Density-matrix bounds for diphosphane (H₂PPH₂) as the P1–P2 bond stretches, (10e, 10o)

The model geometry is C2h, with these bond lengths in Å: P1–P2 2.25; P1–H1, P1–H2, P2–H3, P2–H4 1.43. Angle: H1–P1–P2 93°. Dihedrals: H2–P1–P2–H3 −88°, H1–P1–P2–H3 180°. From there P1–P2 is set to r = 1.9, 2.25, 2.7, 3.3, 3.8, 4.5 and 5.6 Å, the pieces moving rigidly. At each point H is the Coulomb Hamiltonian of 10 electrons in the 10 natural orbitals of a ¹Ag CASSCF/cc-pVDZ solution, with 12 inner orbitals (5 ag, 1 bg, 1 au, 5 bu) kept full. This finite model is defined by its integrals in double precision, and its lower bounds say nothing about the continuum.

Orbitals at 2.25 Å (C2h labels; main atomic weights):
1 (bu): mixed; P 3p 48%, H 1s 42%
2 (ag): σ(P–P, P–H); P 3p 63%, H 1s 29%
3 (au): mixed; P 3p 51%, H 1s 47%
4 (bg): σ(P–H); H 1s 59%, P 3p 40%
5 (ag): σ(P1–P2); P 3p 78%, H 1s 19%
6 (au): mixed; H 1s 53%, P 3p 45%
7 (bu): σ*(P1–P2); P 3p 86%, P 3s 9%
8 (bu): σ*(P–P, P–H); H 1s 54%, P 3p 27%
9 (ag): σ*(P–H); H 1s 46%, P 3p 38%
10 (bg): mixed; P 3p 55%, H 1s 40%

E(r) is H's lowest singlet eigenvalue, in millihartree (mEh) from −683.792 hartree. The correlation energy will mean its depth below the restricted Hartree–Fock solution of H that is reached from Φ, the closed-shell determinant of these orbitals with most weight in that state. How do the lower bounds hold up along this path, and do MP2 or coupled cluster fall below them?

Energy bounds are rounded outwards (lower ones down, upper ones up), and MP2, CCSD and CCSD(T) energies towards E. The bounds' gaps, and the percentages that follow, come from the printed numbers.

⟨H⟩ is linear in the one- and two-electron density matrices (the moments), so its minimum under conditions that every state obeys is a lower bound, here certified in interval arithmetic. The minimizing moments are called the optimum. With annihilators a, occupations n = a†a and their total N, ⟨B†B⟩ ≥ 0 for any linear combination B of monomials aa (D), a†a† (Q) or a†a (G). For aaa (T1) or a†aa (T2), the three-electron terms cancel in ⟨B†B + BB†⟩ ≥ 0. The moments are spin-invariant, and obey the sum rules ⟨X(N − 10)⟩ = ⟨XS_z⟩ = 0 for X = 1 or a†a.

Full CI gives the trial state Ψ (¹Ag), which is numerically exact, so the gaps below are the lower bounds' own slack.
r | natural occupations | weight of Φ | correlation energy | E ≤
1.9 Å | 1.99 1.98 1.98 1.97 1.97 0.03 0.03 0.02 0.02 0.01 | 0.95 | 72.7 | −20.829
2.25 Å | 1.98 1.98 1.98 1.97 1.97 0.03 0.03 0.02 0.02 0.02 | 0.94 | 77.6 | −77.489
2.7 Å | 1.98 1.98 1.97 1.97 1.91 0.09 0.03 0.02 0.02 0.02 | 0.91 | 89.4 | −61.350
3.3 Å | 1.98 1.98 1.97 1.97 1.68 0.32 0.03 0.02 0.02 0.02 | 0.80 | 118 | −27.802
3.8 Å | 1.98 1.98 1.97 1.97 1.43 0.57 0.03 0.02 0.02 0.02 | 0.68 | 149 | −14.089
4.5 Å | 1.98 1.98 1.97 1.97 1.18 0.82 0.03 0.03 0.02 0.02 | 0.56 | 186 | −8.214
5.6 Å | 1.98 1.98 1.97 1.97 1.04 0.96 0.03 0.03 0.02 0.02 | 0.49 | 218 | −6.826

Lower bounds, with each gap as a share of the correlation energy:
r | DQ | DQG | DQG+T1 | DQG+T1+T2
1.9 Å | −789 (1057%) | −30.68 (14%) | −23.24 (3.3%) | −20.924 (0.13%)
2.25 Å | −1362 (1655%) | −85.87 (11%) | −79.199 (2.2%) | −77.569 (0.10%)
2.7 Å | −1827 (1975%) | −68.88 (8.4%) | −62.822 (1.6%) | −61.432 (0.092%)
3.3 Å | −2228 (1865%) | −34.78 (5.9%) | −29.182 (1.2%) | −27.855 (0.045%)
3.8 Å | −2498 (1667%) | −20.28 (4.2%) | −15.239 (0.77%) | −14.118 (0.019%)
4.5 Å | −2816 (1510%) | −13.59 (2.9%) | −9.027 (0.44%) | −8.229 (0.0081%)
5.6 Å | −3182 (1457%) | −11.81 (2.3%) | −7.377 (0.25%) | −6.834 (0.0037%)
mean seconds | 0.3 | 0.6 | 1.5 | 12

Next is the DQG optimum, uncertified. An eigenvalue is the least value of a condition's mean square over B with coefficients of norm 1 (– if above −10⁻⁵).
r | DQG gap | largest difference from Ψ's occupations | T1 eigenvalue | T2 eigenvalue | gap closed by T1
1.9 Å | 9.851 | 0.0051 | −0.0052 | −0.0092 | 76%
2.25 Å | 8.381 | 0.0062 | −0.0054 | −0.012 | 80%
2.7 Å | 7.53 | 0.0068 | −0.0058 | −0.011 | 80%
3.3 Å | 6.978 | 0.0039 | −0.0069 | −0.011 | 80%
3.8 Å | 6.191 | 0.015 | −0.0074 | −0.011 | 81%
4.5 Å | 5.376 | 0.018 | −0.0077 | −0.018 | 85%
5.6 Å | 4.984 | 0.0070 | −0.0079 | −0.016 | 89%

At 1.9 Å, where the DQG gap is largest in mEh, Ψ has the leading weights |2222200000⟩ 0.948, |2221111000⟩ 0.0051, |2212110010⟩ 0.0044 (digits are occupations of that point's natural orbitals, in order). The DQG optimum violates T1, for example on orbitals 1 [σ(P1–P2)], 9 [mixed] and 10 [σ*(P1–P2)]. Take B₁ = a₁₀↑a₉↑a₁↓ and B₂ = a₁₀↑a₉↓a₁↑ (braces are anticommutators).
rounded mean of | Ψ | DQG
{B₁†, B₁} = n₁↓n₉↑n₁₀↑ + (1−n₁↓)(1−n₉↑)(1−n₁₀↑) = 1 − n₁↓ − n₉↑ − n₁₀↑ + n₁↓n₉↑ + n₁↓n₁₀↑ + n₉↑n₁₀↑ | 0.0012 | −0.0002
{B₂†, B₂} = n₁↑n₉↓n₁₀↑ + (1−n₁↑)(1−n₉↓)(1−n₁₀↑) | 0.0009 | −0.0003
{B₁†, B₂} = [n₁₀↑ + (1−n₁₀↑)]a†₁↓a†₉↑a₉↓a₁↑ = a†₁↓a†₉↑a₉↓a₁↑ | 0.0001 | 0.0010
The last column's −0.0003 for B₂ is already impossible, and the cross term makes it worse. For B = B₁ − B₂, ⟨B†B + BB†⟩ = −0.0002 − 0.0003 − 2×0.0010 = −0.0025, against 0.0019 in Ψ. Alone, this 2×2 block gives E ≥ −30.66, closing 0.2% of the gap.

That optimum also violates T2, for example on orbitals 1 [σ(P1–P2)], 3 [mixed] and 10 [σ*(P1–P2)]. Take B₁ = a†₃↓a₁₀↓a₁↑ and B₂ = a†₃↑a₁₀↑a₁↑.
rounded mean of | Ψ | DQG
{B₁†, B₁} = n₁↑(1−n₃↓)n₁₀↓ + (1−n₁↑)n₃↓(1−n₁₀↓) = n₃↓ − n₁↑n₃↓ + n₁↑n₁₀↓ − n₃↓n₁₀↓ | 0.0012 | 0.0002
{B₂†, B₂} = n₁↑(1−n₃↑)n₁₀↑ + (1−n₁↑)n₃↑(1−n₁₀↑) | 0.0010 | −0.0003
{B₁†, B₂} = −[n₁↑ + (1−n₁↑)]a†₃↑a†₁₀↓a₁₀↑a₃↓ = −a†₃↑a†₁₀↓a₁₀↑a₃↓ | −0.0002 | −0.0010
The last column's −0.0003 for B₂ is already impossible, and the cross term makes it worse. For B = B₁ + B₂, ⟨B†B + BB†⟩ = 0.0002 − 0.0003 − 2×0.0010 = −0.0021, against 0.0018 in Ψ. Alone, this 2×2 block gives E ≥ −30.66, closing 0.2% of the gap.

At 2.25 Å, Ψ has the leading weights |2222200000⟩ 0.941, |2222002000⟩ 0.0068, |2211210001⟩ 0.0047. The DQG optimum violates T1, for example on orbitals 2 [σ(P–P, P–H)], 5 [σ(P1–P2)], 7 [σ*(P1–P2)] and 10 [mixed]. Take B₁ = a₁₀↑a₇↑a₂↑ and B₂ = a₁₀↑a₇↑a₅↑.
rounded mean of | Ψ | DQG
{B₁†, B₁} = n₂↑n₇↑n₁₀↑ + (1−n₂↑)(1−n₇↑)(1−n₁₀↑) = 1 − n₂↑ − n₇↑ − n₁₀↑ + n₂↑n₇↑ + n₂↑n₁₀↑ + n₇↑n₁₀↑ | 0.0061 | 0.0037
{B₂†, B₂} = n₅↑n₇↑n₁₀↑ + (1−n₅↑)(1−n₇↑)(1−n₁₀↑) | 0.0041 | 0.0022
{B₁†, B₂} = [n₇↑n₁₀↑ − (1−n₇↑)(1−n₁₀↑)]a†₂↑a₅↑ = −(1 − n₇↑ − n₁₀↑)a†₂↑a₅↑ | 0.0044 | 0.0038
In the last column the cross term's size exceeds the Cauchy–Schwarz limit √(0.0037×0.0022) = 0.0029. For B = B₁ − B₂, ⟨B†B + BB†⟩ = 0.0037 + 0.0022 − 2×0.0038 = −0.0017, against 0.0014 in Ψ. Alone, this 2×2 block gives E ≥ −85.85, closing 0.2% of the gap.

That optimum also violates T2, for example on orbitals 2 [σ(P–P, P–H)], 4 [σ(P–H)], 5 [σ(P1–P2)] and 7 [σ*(P1–P2)]. Take B₁ = a†₄↑a₇↑a₂↑ and B₂ = a†₄↑a₇↑a₅↑.
rounded mean of | Ψ | DQG
{B₁†, B₁} = n₂↑(1−n₄↑)n₇↑ + (1−n₂↑)n₄↑(1−n₇↑) = n₄↑ − n₂↑n₄↑ + n₂↑n₇↑ − n₄↑n₇↑ | 0.0073 | 0.0077
{B₂†, B₂} = (1−n₄↑)n₅↑n₇↑ + n₄↑(1−n₅↑)(1−n₇↑) | 0.0050 | 0.0017
{B₁†, B₂} = [(1−n₄↑)n₇↑ − n₄↑(1−n₇↑)]a†₂↑a₅↑ = −(n₄↑ − n₇↑)a†₂↑a₅↑ | 0.0051 | 0.0047
In the last column the cross term's size exceeds the Cauchy–Schwarz limit √(0.0077×0.0017) = 0.0036. For B = B₁ − 2B₂, ⟨B†B + BB†⟩ = 0.0077 + 4×0.0017 − 4×0.0047 = −0.0043, against 0.0069 in Ψ. Alone, this 2×2 block gives E ≥ −85.85, closing 0.2% of the gap.

At 5.6 Å, Ψ has the leading weights |2222200000⟩ 0.492, |2222020000⟩ 0.457, |2211201100⟩ 0.0027. The DQG optimum violates T1, for example on orbitals 3, 4, 8 [mixed]. Take B₁ = a₈↑a₄↓a₄↑ and B₂ = a₈↑a₃↓a₃↑.
rounded mean of | Ψ | DQG
{B₁†, B₁} = n₄↑n₄↓n₈↑ + (1−n₄↑)(1−n₄↓)(1−n₈↑) = 1 − n₄↑ − n₄↓ − n₈↑ + n₄↑n₄↓ + n₄↑n₈↑ + n₄↓n₈↑ | 0.0087 | 0.0037
{B₂†, B₂} = n₃↑n₃↓n₈↑ + (1−n₃↑)(1−n₃↓)(1−n₈↑) | 0.0079 | 0.0025
{B₁†, B₂} = [n₈↑ + (1−n₈↑)]a†₄↑a†₄↓a₃↓a₃↑ = a†₄↑a†₄↓a₃↓a₃↑ | 0.0040 | 0.0054
In the last column the cross term's size exceeds the Cauchy–Schwarz limit √(0.0037×0.0025) = 0.0030. For B = B₁ − B₂, ⟨B†B + BB†⟩ = 0.0037 + 0.0025 − 2×0.0054 = −0.0046, against 0.0086 in Ψ. Alone, this 2×2 block gains next to nothing.

MP2, CCSD (iterated from the CISD amplitudes) and CCSD(T) are floating-point values for the same H, on the restricted Hartree–Fock solution that Φ relaxes to. A value below a lower bound is marked with the first rung that shows it. Unmarked values lie above E.
r | HOMO–LUMO gap (hartree) | MP2 | CCSD | CCSD(T)
1.9 Å | 0.83 | 3.6 | −20.671 | −20.781
2.25 Å | 0.75 | −50.9 | −77.374 | −77.447
2.7 Å | 0.46 | −28.6 | −61.222 | −61.293
3.3 Å | 0.29 | 20.5 | −27.705 | −27.783
3.8 Å | 0.21 | 48.6 | −14.133 < DQG+T1+T2 | −14.203 < DQG+T1+T2
4.5 Å | 0.15 | 62.0 | −8.49 < DQG+T1+T2 | −8.53 < DQG+T1+T2
5.6 Å | 0.10 | 43.3 | −7.29 < DQG+T1+T2 | −7.32 < DQG+T1+T2
CCSD is below this H's exact energy at 3.8 Å, 4.5 Å and 5.6 Å, at 5.6 Å by at least −6.834 − (−7.29) = 0.456 mEh (0.21% of the correlation energy). CCSD(T) is below this H's exact energy at 3.8 Å, 4.5 Å and 5.6 Å, at 5.6 Å by at least −6.834 − (−7.32) = 0.486 mEh (0.22% of the correlation energy).

One point's lower bound and another's upper bound enclose E(5.6 Å) − E(2.25 Å), which the trial energies put at 70.663.
conditions | at least | at most | width over that
DQG | −11.81 − (−77.489) = 65.679 | −6.826 − (−85.87) = 79.044 | 19%
DQG+T1 | −7.377 − (−77.489) = 70.112 | −6.826 − (−79.199) = 72.373 | 3.2%
DQG+T1+T2 | −6.834 − (−77.489) = 70.655 | −6.826 − (−77.569) = 70.743 | 0.12%
DQG proves that 2.25 Å is the lowest of these points in this orbital space, whereas DQ cannot rule out 1.9 Å, 2.7 Å, 3.3 Å, 3.8 Å, 4.5 Å or 5.6 Å.